Three lower bounds compared for a Hulthén potential with exponential terms

(a) A particle in three dimensions has H = −∇² + V with V = −4/(e^r − 1) + 6e^(−2r) (ħ²/2m = 1). E₀ is its lowest energy. Bound E₀ by a solvable potential, by a factorization and by Temple's inequality.
(b) As in (a), with V = −6/(e^r − 1) + 6e^(−2r).

Bounds are rounded outwards (lower ones down, upper ones up), and energy variances are rounded up. Gaps, percentages and ratios of misses come from the rounded numbers as printed.

(a) The ground state has no node, so work among s states. On u = rψ, with u(0) = 0, H acts as −u″ + Vu. Put z = 1 − e^(−r) ∈ (0, 1), so that z′ = 1 − z and V = −4/z + 10 − 12z + 6z².

The Hulthén potential V₀ = −4/z has levels eₙ = −(4 + (n + 1)²)²/(2n + 2)² while (n + 1)² < 4, and a continuum from −4. Since
  V − V₀ − 4 = 6 − 12z + 6z² = 6(1 − z)² ≥ 0
min–max gives E₀ ≥ −25/4 + 4 = −9/4.

For real W(r), integrating ‖u′ + Wu‖² by parts gives H = A†A + U, with A = d/dr + W and U = V + W′ − W² (it is enough to treat u that vanish near r = 0). As A†A ≥ 0, E₀ ≥ inf U, and a number lies under U if the difference can be written with no negative term. With W = a/z + b + kz, U = −(a² + a)/z² + (−2ab + a − 4)/z − 2ak − b² + k + 10 − (2bk + k + 12)z + (6 − k²)z², and inf U is largest near a = −0.948, b = 2.16 and k = −0.525. For W = −19/(20z) + 11/5 − 3z/5,
  W′ = 19/(20z²) − 19/(20z) − 3/5 + 3z/5 and W² = 361/(400z²) − 209/(50z) + 299/50 − 66z/25 + 9z²/25
  U = 19/(400z²) − 77/(100z) + 171/50 − 219z/25 + 141z²/25
  z²(U + 97/100) = 19/400 − 77z/100 + 439z²/100 − 219z³/25 + 141z⁴/25 = (141/25)(z² − 73z/94 + 1/12)² + (6/125)(z − 5/12)² + 3z²/5875 ≥ 0
so E₀ ≥ −97/100 = −0.97.

Let E₁ be the bottom of the rest of the spectrum in this sector. With the same comparison to V₀ = −4/z, min–max gives E₁ ≥ −4 + 4 = 0. If E₁ ≥ ρ, then (H − E₀)(H − ρ) ≥ 0, so a state of mean energy η < ρ and variance σ² gives Temple's bounds η − σ²/(ρ − η) ≤ E₀ ≤ η.

For u = (1 − z/3)φ with φ = z e^(−r), (H + 1)u = (−1/(3z) + 5 − 38z/3 + 10z² − 2z³)φ. Averaging over the normalized φ², ⟨zⁿ⁺¹⟩/⟨zⁿ⟩ = (n + 3)/(n + 5), so ⟨1/z²⟩ = 6, ⟨1/z⟩ = 2, ⟨z⟩ = 3/5, ⟨z²⟩ = 2/5, ⟨z³⟩ = 2/7, ⟨z⁴⟩ = 3/14, ⟨z⁵⟩ = 1/6 and ⟨z⁶⟩ = 2/15. Then
  ‖u‖² = ⟨1 − 2z/3 + z²/9⟩ = 1 − 2/5 + 2/45 = 29/45
  (u, (H + 1)u) = ⟨−1/(3z) + 46/9 − 43z/3 + 128z²/9 − 16z³/3 + 2z⁴/3⟩ = −2/3 + 46/9 − 43/5 + 256/45 − 32/21 + 1/7 = 16/105
  ‖(H + 1)u‖² = ⟨1/(9z²) − 10/(3z) + 301/9 − 400z/3 + 2356z²/9 − 820z³/3 + 452z⁴/3 − 40z⁵ + 4z⁶⟩ = 2/3 − 20/3 + 301/9 − 80 + 4712/45 − 1640/21 + 226/7 − 20/3 + 8/15 = 67/315
so η = −1 + (16/105)/(29/45) = −155/203 and σ² = (67/315)/(29/45) − (48/203)² < 0.275. Thus E₀ ≥ −155/203 − 0.275/(155/203) > −1.124.

So −0.970 ≤ E₀ ≤ −0.763, a gap of 25% of the binding energy. Numerically (uncertified) E₀ ≈ −0.8145. On the same scale the lower bounds −2.250, −0.970 and −1.124 miss it by 176%, 19% and 38%, and the upper by 6.3%. Here the factorization comes 0.3095/0.1555 ≈ 2.0 times closer than Temple's inequality.

(b) Put z = 1 − e^(−r) ∈ (0, 1), so that z′ = 1 − z and V = −6/z + 12 − 12z + 6z².

The Hulthén potential V₀ = −6/z has levels eₙ = −(6 + (n + 1)²)²/(2n + 2)² while (n + 1)² < 6, and a continuum from −6. Since
  V − V₀ − 6 = 6 − 12z + 6z² = 6(1 − z)² ≥ 0
min–max gives E₀ ≥ −49/4 + 6 = −25/4.

With W = a/z + b, U = −(a² + a)/z² + (−2ab + a − 6)/z + 12 − b² − 12z + 6z², and inf U is largest near a = −0.914 and b = 3.03. For W = 3 − 7/(8z),
  W′ = 7/(8z²) − 7/(8z) and W² = 49/(64z²) − 21/(4z) + 9
  U = 7/(64z²) − 13/(8z) + 3 − 12z + 6z²
  z²(U + 19/4) = 7/64 − 13z/8 + 31z²/4 − 12z³ + 6z⁴ = 6(z² − z + 1/8)² + (1/4)(z − 1/4)² ≥ 0
so E₀ ≥ −19/4 = −4.75.

With the same comparison to V₀ = −6/z, min–max gives E₁ ≥ −25/4 + 6 = −1/4.

For u = (1 − z/3)φ with φ = z e^(−2r), (H + 4)u = (−1/(3z) + 13/3 − 12z + 10z² − 2z³)φ. Averaging over the normalized φ², ⟨zⁿ⁺¹⟩/⟨zⁿ⟩ = (n + 3)/(n + 7), so ⟨1/z²⟩ = 15, ⟨1/z⟩ = 3, ⟨z⟩ = 3/7, ⟨z²⟩ = 3/14, ⟨z³⟩ = 5/42, ⟨z⁴⟩ = 1/14, ⟨z⁵⟩ = 1/22 and ⟨z⁶⟩ = 1/33. Then
  ‖u‖² = ⟨1 − 2z/3 + z²/9⟩ = 1 − 2/7 + 1/42 = 31/42
  (u, (H + 4)u) = ⟨−1/(3z) + 40/9 − 121z/9 + 14z² − 16z³/3 + 2z⁴/3⟩ = −1 + 40/9 − 121/21 + 3 − 40/63 + 1/21 = 2/21
  ‖(H + 4)u‖² = ⟨1/(9z²) − 26/(9z) + 241/9 − 332z/3 + 232z² − 772z³/3 + 148z⁴ − 40z⁵ + 4z⁶⟩ = 5/3 − 26/3 + 241/9 − 332/7 + 348/7 − 1930/63 + 74/7 − 20/11 + 4/33 = 10/33
so η = −4 + (2/21)/(31/42) = −120/31 and σ² = (10/33)/(31/42) − (4/31)² < 0.394. Thus E₀ ≥ −120/31 − 0.394/(−1/4 + 120/31) > −3.980.

So −3.980 ≤ E₀ ≤ −3.870, a gap of 2.8% of the binding energy. Numerically (uncertified) E₀ ≈ −3.8838. On the same scale the lower bounds −6.250, −4.750 and −3.980 miss it by 61%, 22% and 2.5%, and the upper by 0.36%. Here Temple's inequality comes 0.8662/0.0962 ≈ 9.0 times closer than the factorization.